Lattice gas on a chain with the infinite-range repulsion 216/r³, altered at short range

Each site of an infinite chain holds at most one classical particle, and every pair at distance r costs V(r) = 216/r³, except that V(3) = 27. Bound the least energy per site, E₀, over all configurations of density θ = 1/4, 3/10, 1/3 or 7/10.

Bounds, including those on the terms of a sum, are rounded outwards (lower ones down, upper ones up) after allowing for numerical error, so even a round value can move by one in the last place. Gaps come from the printed bounds.

Number the particles along the chain. The distance from one to its k-th successor is an integer with mean k/θ. If a potential U is convex, Jensen's inequality says that it costs least when that distance takes only the two nearest integers. Summing over k gives Hubbard's lower bound.

Here V = 216, 27, 27, 27/8, 1.728, 1, … is not convex, as its second difference is −189/8 at r = 3. The greatest convex U below V differs from it in U(3) = 243/16.

Another bound treats distances below R exactly, by a linear program over the frequencies of R-site windows. The positive tail can be dropped, or kept as a convex potential by extending it linearly inwards. For R = 4 the extension is 8.316, 6.669 and 5.022 at r = 1, 2 and 3, which leaves 207.684, 20.331 and 21.978 for the windows. Hubbard's bound on the convex part is then added to theirs.

At θ = 1/4, k = 1 costs at least U(4) = 3.375 per particle. Each further step in k adds 4 to the distances, and all those terms add at least 0.6819. The sum, times θ, gives E₀ ≥ 1.0142. Particles at ⌊k/θ⌋ repeat 1000 and have just these distances, at all of which U = V, so they are a ground state, and the same series, rounded up, gives E₀ ≤ 1.0143.

At θ = 3/10, k = 1 to 3 cost at least (2U(3) + U(4))/3 = 11.25, (U(6) + 2U(7))/3 ≥ 0.7531 and U(10) = 0.216 per particle. Each further 3 in k adds 10 to the distances, and all those terms add at least 0.2343. The sum, times θ, gives E₀ ≥ 3.7360. The most even pattern, 1001001000 repeated, has E ≤ 6.0986. Repeating 1010001000 does better, with E ≤ 3.7533. So Hubbard's bound leaves a gap of 0.46% of that energy. The table gives the lower bounds from windows, with their gaps.

R | tail dropped | tail kept
4 | 2.7000 (28%) | 3.7360 (0.46%)
6 | 3.3749 (10%) | 3.7360 (0.46%)
8 | 3.5749 (4.8%) | 3.7522 (0.029%)
10 | 3.6171 (3.6%) | 3.7522 (0.029%)

So 3.7522 ≤ E₀ ≤ 3.7533.

At θ = 1/3, k = 1 costs at least U(3) = 15.1875 per particle. Each further step in k adds 3 to the distances, and all those terms add at least 1.6164. The sum, times θ, gives E₀ ≥ 5.6013. The most even pattern, 100 repeated, has E ≤ 9.5389. Repeating 101000 does better, with E ≤ 5.6096. So Hubbard's bound leaves a gap of 0.15%.

R | tail dropped | tail kept
4 | 4.5000 (20%) | 5.6013 (0.15%)
6 | 5.0624 (9.8%) | 5.6013 (0.15%)
8 | 5.3958 (3.8%) | 5.6013 (0.15%)
10 | 5.4661 (2.6%) | 5.6088 (0.014%)

So 5.6088 ≤ E₀ ≤ 5.6096.

At θ = 7/10, k = 1 to 7 cost at least (4U(1) + 3U(2))/7 = 135, (U(2) + 6U(3))/7 = 16.875, (5U(4) + 2U(5))/7 ≥ 2.904, (2U(5) + 5U(6))/7 = 1.208, (6U(7) + U(8))/7 ≥ 0.600, (3U(8) + 4U(9))/7 ≥ 0.350 and U(10) = 0.216 per particle. Each further 7 in k adds 10 to the distances, and all those terms add at least 0.658. The sum, times θ, gives E₀ ≥ 110.46. The most even pattern, 1110110110 repeated, has E ≤ 117.56. Repeating 1110111010 does better, with E ≤ 115.22. So Hubbard's bound leaves a gap of 4.1%.

R | tail dropped | tail kept
4 | 110.70 (3.9%) | 115.19 (0.026%)
6 | 113.41 (1.6%) | 115.19 (0.026%)
8 | 114.26 (0.83%) | 115.21 (0.0087%)
10 | 114.59 (0.55%) | 115.21 (0.0087%)

So 115.21 ≤ E₀ ≤ 115.22, which meet to within rounding.

The linear programs took 0.5 s.